Temple's bound with a proved gap for a C₈H₈ hydrocarbon with one pentagon in the Hubbard model

The molecule is C₈H₈, with the SMILES C=CC1=CC(=C)C=C1. Its eight carbons, numbered in that order, have one π orbital each, and the eight bonds are 1–2–3–4–5–6, 7–8, 3–8 and 5–7. The Hamiltonian is H = −t Σ hᵢⱼ + U Σ nᵢ↑nᵢ↓, where hᵢⱼ = Σσ (c†ᵢσ cⱼσ + h.c.) hops along a bond. Here t = 1 and U = 0.5, so energies are in units of t.

With eight π electrons and total spin 0, this finite lattice model has 1,764 multiplets, with energies E₀ ≤ E₁ ≤ …. We bound E₀ from both sides, using only products of the Hamiltonian with vectors.

Bounds are rounded outwards: lower ones (including Temple's ρ) down, and upper ones (the mean energies) up. Differences and percentages come from the printed numbers.

Temple's inequality says that a state with mean energy m and variance σ² gives E₀ ≥ m − σ²/(ρ − m), provided that m < ρ ≤ E₁. It follows from ⟨(H − E₀)(H − ρ)⟩ ≥ 0. A Ritz value for E₁ is an upper bound, so it can't serve as ρ. But the repulsion is positive, so no level Eⱼ falls as U grows, and at U = 0 all are known. The Hückel levels are −2.2245, −1.4232, −0.8060, −0.5013, 0.2353, 0.9230, 1.8266 and 1.9701. Listing their occupations from the lowest up, the free singlets begin:

level | occupations | energy
E₀ | 2222 | −9.9100
E₁ | 22211 | −9.1734
E₂ | 22121 | −8.8687
E₃ | 222101 | −8.4857
E₄ | 22202 | −8.4368
E₅ | 21221 | −8.2515

The free E₁ gives ρ = −9.174, but at U = 0.5 the best trial state has m = −8.935139, which is above it. So start from E₃ ≥ −8.486 and raise U in steps, with the start and the steps planned from the numerical low spectrum up to the final U. Eⱼ ≥ x means that at most j levels lie below x, so finding i of them in a window under x leaves at most j − i below the window, there and at all larger U. Residuals verify each value to 10⁻⁴ (<0.01 s in all, without the planning).

U | known | eigenvalues found below that | conclusion
0.15 | E₃ ≥ −8.486 | −8.5585 | E₂ ≥ −8.559
0.3 | E₂ ≥ −8.559 | −8.5762 | E₁ ≥ −8.577

So ρ = −8.577 is valid at U = 0.5, whereas such a chain from E₂ is estimated to end near −8.97. The trial states are Lanczos vectors grown from the free ground singlet, which has Σ⟨nᵢ↑nᵢ↓⟩ = 0.265 + 0.246 + 0.278 + 0.298 + 0.270 + 0.106 + 0.290 + 0.284 = 2.037, and so m ≈ −9.9100 + 0.5×2.037. The tridiagonal matrix begins with −8.89, −3.88, −3.50, −2.05, 0.11 on its diagonal and 0.43, 1.84, 2.58, 3.89 beside it. Lehmann's bound is Temple's for the vector of the same Krylov space that makes it highest. Widths are shares of the 0.0441 that m gains in all.

Lanczos steps | m ≥ E₀ | σ² | ρ − m | Temple | width | Lehmann | width
0 | −8.891 | 0.183 | 0.314 | −9.48 | 1336% | −9.48 | 1336%
1 | −8.9278 | 0.0240 | 0.3508 | −8.997 | 157% | −8.989 | 139%
2 | −8.9329 | 0.00704 | 0.3559 | −8.953 | 46% | −8.948 | 34%
3 | −8.9341 | 0.00354 | 0.3571 | −8.9441 | 23% | −8.9399 | 13%
4 | −8.93476 | 0.001304 | 0.35776 | −8.9385 | 8.5% | −8.9369 | 4.9%
6 | −8.935067 | 0.000285 | 0.358067 | −8.93587 | 1.8% | −8.93549 | 0.96%
8 | −8.9351259 | 0.000059 | 0.3581259 | −8.93530 | 0.39% | −8.935210 | 0.19%
10 | −8.935139 | 0.0000145 | 0.358139 | −8.935180 | 0.093% | −8.935159 | 0.045%

Taking E₀ ≈ −8.935139, after one step the upper bound is off by 0.0073 and Temple's by 0.062. The inequality allows the admixed states to sit at ρ, 0.358 above E₀, while their typical excitation energy σ²/(m − E₀) is 0.0240/0.0073 ≈ 3.3. The numerical E₁ ≈ −8.195 in place of ρ would narrow Temple's last bracket by a factor of 2.07. Temple's last bound is −8.935180, and Lehmann's best gives −8.935159 ≤ E₀ ≤ −8.935139. This singlet is nondegenerate, with the next at least 0.358139 higher.